Bounds on the spin states of a square-planar d⁴ complex

The cluster has seven orbitals and eight electrons, with model parameters in eV:
- ion A: orbitals xz, yz, xy, z² and x²−y² at ε = −19.4, with x²−y² raised by 1; U = 8, J = 0.8
- ligand L: orbitals z² and x²−y² at ε = 0; no interaction
Each atom has Σ εᵢnᵢ + U Σ nᵢ↑nᵢ↓, plus Kanamori's (U − 5J/2)nᵢnⱼ − 2J Sᵢ·Sⱼ + J(c†ᵢ↑c†ᵢ↓cⱼ↓cⱼ↑ + h.c.) for each pair of its orbitals. The hopping −t Σσ (c†ᵢσ cⱼσ + h.c.) has t = 1 for A(z²)–L(z²); t = 1.7 for A(x²−y²)–L(x²−y²). Ligand orbitals are named after the d orbitals whose symmetry they share.

E(S) is this finite model's lowest energy with total spin S, measured from −44 eV, the rounded minimum without hopping. Which spin is lowest, and how much of the Hilbert space does a proof need?

Bounds are rounded outwards (lower ones down, upper ones up, after a tiny safety margin that can shift even round values). Unless stated otherwise, differences and percentages come from the printed numbers.

Write n(s) for an atom with n electrons and spin s. The atomic multiplets used below are
- A: 4(2) at −44; 4(1) at −40.8 and −39.881; 4(0) at −39.2 and −38.281; 5(5/2) at −40; 5(3/2) at −36.481, −36, −34.4 and −33.919; 5(1/2) at −34.081, −33.6, −32 and −31.519
- L: 0 for any filling

Sort the states of spin S into classes by the multiplet on each atom. If a state's parts have lengths xₖ, then ⟨H⟩ ≥ Σ fₖxₖ² − 2Σ τₖₗxₖxₗ, where fₖ is class k's atomic energy and τₖₗ, for l < k, is the norm of the hopping between two classes. So this comparison matrix's lowest eigenvalue bounds E(S) from below. H also conserves the parity of the electron count in each of {A(z²), L(z²)}, {A(x²−y²), L(x²−y²)}, A(xz), A(yz) and A(xy), so each parity sector can have its own matrix, and E(S) is at least the least of their bounds. Numerically a lowest state lies in (even, even, even, even, even) for S = 0, (even, even, even, odd, odd) for S = 1 and (odd, even, odd, odd, odd) for S = 2. There the matrix has 29 classes for S = 0, 23 classes for S = 1 and 10 classes for S = 2, of which the table lists the main ones.

class | A L | f | τ to earlier rows, S = 0 | τ to earlier rows, S = 1 | τ to earlier rows, S = 2 | x² at the bound, S = 2 | true weight
1 | 4(2) 4(0) | 0 | no such state | no such state | – | 0.829 | 0.833
2 | 4(1) 4(0) | 3.2 | no such state | – | no such state | – | –
3 | 5(5/2) 3(1/2) | 4 | no such state | no such state | 1.86 to 1 | 0.126 | 0.125
4 | 4(1) 4(0) | 4.119 | no such state | – | no such state | – | –
5 | 4(0) 4(0) | 4.8 | – | no such state | no such state | – | –
6 | 4(0) 4(0) | 5.719 | – | no such state | no such state | – | –
7 | 5(3/2) 3(1/2) | 7.519 | no such state | 0.770 to 2, 0.857 to 4 | 0.944 to 1 | 0.013 | 0.012
8 | 5(3/2) 3(1/2) | 8 | no such state | 1.96 to 2 | 1.52 to 1 | 0.027 | 0.026
9 | 5(3/2) 3(1/2) | 9.6 | no such state | 1.68 to 4 | no such state | – | –
10 | 5(1/2) 3(1/2) | 9.919 | 0.944 to 5, 1.05 to 6 | 0.545 to 2, 0.606 to 4 | no such state | – | –
11 | 5(3/2) 3(1/2) | 10.081 | no such state | 0.270 to 2, 0.330 to 4 | 0.331 to 1 | 0.001 | 0.0009
12 | 5(1/2) 3(1/2) | 10.4 | 2.40 to 5 | 1.39 to 2 | no such state | – | –
13 | 5(1/2) 3(1/2) | 12 | 2.06 to 6 | 1.19 to 4 | no such state | – | –
14 | 5(1/2) 3(1/2) | 12.481 | 0.331 to 5, 0.404 to 6 | 0.191 to 2, 0.233 to 4 | no such state | – | –
the rest | … | … | … | … | … | 0.004 | 0.003

With their entries unrounded, the whole matrices' lowest eigenvalues are at least 3.6554, 2.0126 and −1.1315. Next, keep all states below a cut in f. Alone they give an upper bound. Keeping their coupling to the rest, whose own block is replaced by floors from its comparison matrix, gives a lower bound. For S = 2 the cuts keep 1, 5, 7, 47 and 55 of 140 states. The last row is a verified diagonalization, and the others took 2.5 s in all.

method | E(0) | E(1) | E(2)
classes by charge alone | ≥ 3.459 | ≥ 1.687 | ≥ −1.377
classes by multiplet | ≥ 3.241 | ≥ 1.212 | ≥ −1.424
classes by multiplet and parity | ≥ 3.655 | ≥ 1.897 | ≥ −1.132
cut at 1 eV | ≥ 3.655 | ≥ 1.897 | [−1.132, 0.001]
cut at 3 eV | ≥ 3.655 | ≥ 1.897 | [−1.132, 0.001]
cut at 6 eV | [3.655, 4.801] | [1.897, 3.201] | [−1.132, −0.732]
cut at 10 eV | [3.655, 4.595] | [1.977, 2.341] | [−1.132, −1.046]
cut at 16 eV | [3.673, 3.755] | [2.039, 2.130] | [−1.118, −1.055]
all states | [3.6825, 3.6826] | [2.0537, 2.0538] | [−1.1145, −1.1144]

For S = 2 the multiplet bound in the sector shown misses the last row's upper end by 0.0171 eV, or 1.5% of |E(2)|, which measures the gain from hopping. Making the true state's couplings between classes all negative accounts for 13% of the unrounded slack; that part is interference around loops of classes. Finer classes needn't help: for S = 0, 1 and 2, splitting the charge classes by multiplet lowers the bound. The ground state is a quintet, as the same diagonalization puts the spins not shown at or above 3.81 eV, and the triplet is 3168.1 to 3168.3 meV higher. Given its upper bound, the rows down to classes by charge alone already exclude the other spins shown.

With every hopping scaled, the bound by multiplet and parity and a numerical eigenvector give these brackets.

factor | E(0) | E(1) | E(2) | width/|E(2)|
0.25 | [4.72411, 4.72423] | [3.1108, 3.1201] | [−0.07951, −0.07940] | 0.14%
0.5 | [4.5008, 4.5025] | [2.851, 2.889] | [−0.3091, −0.3076] | 0.49%
1.5 | [2.343, 2.478] | [0.506, 0.835] | [−2.302, −2.238] | 2.9%
2 | [0.623, 0.999] | [−1.198, −0.654] | [−3.713, −3.566] | 4.1%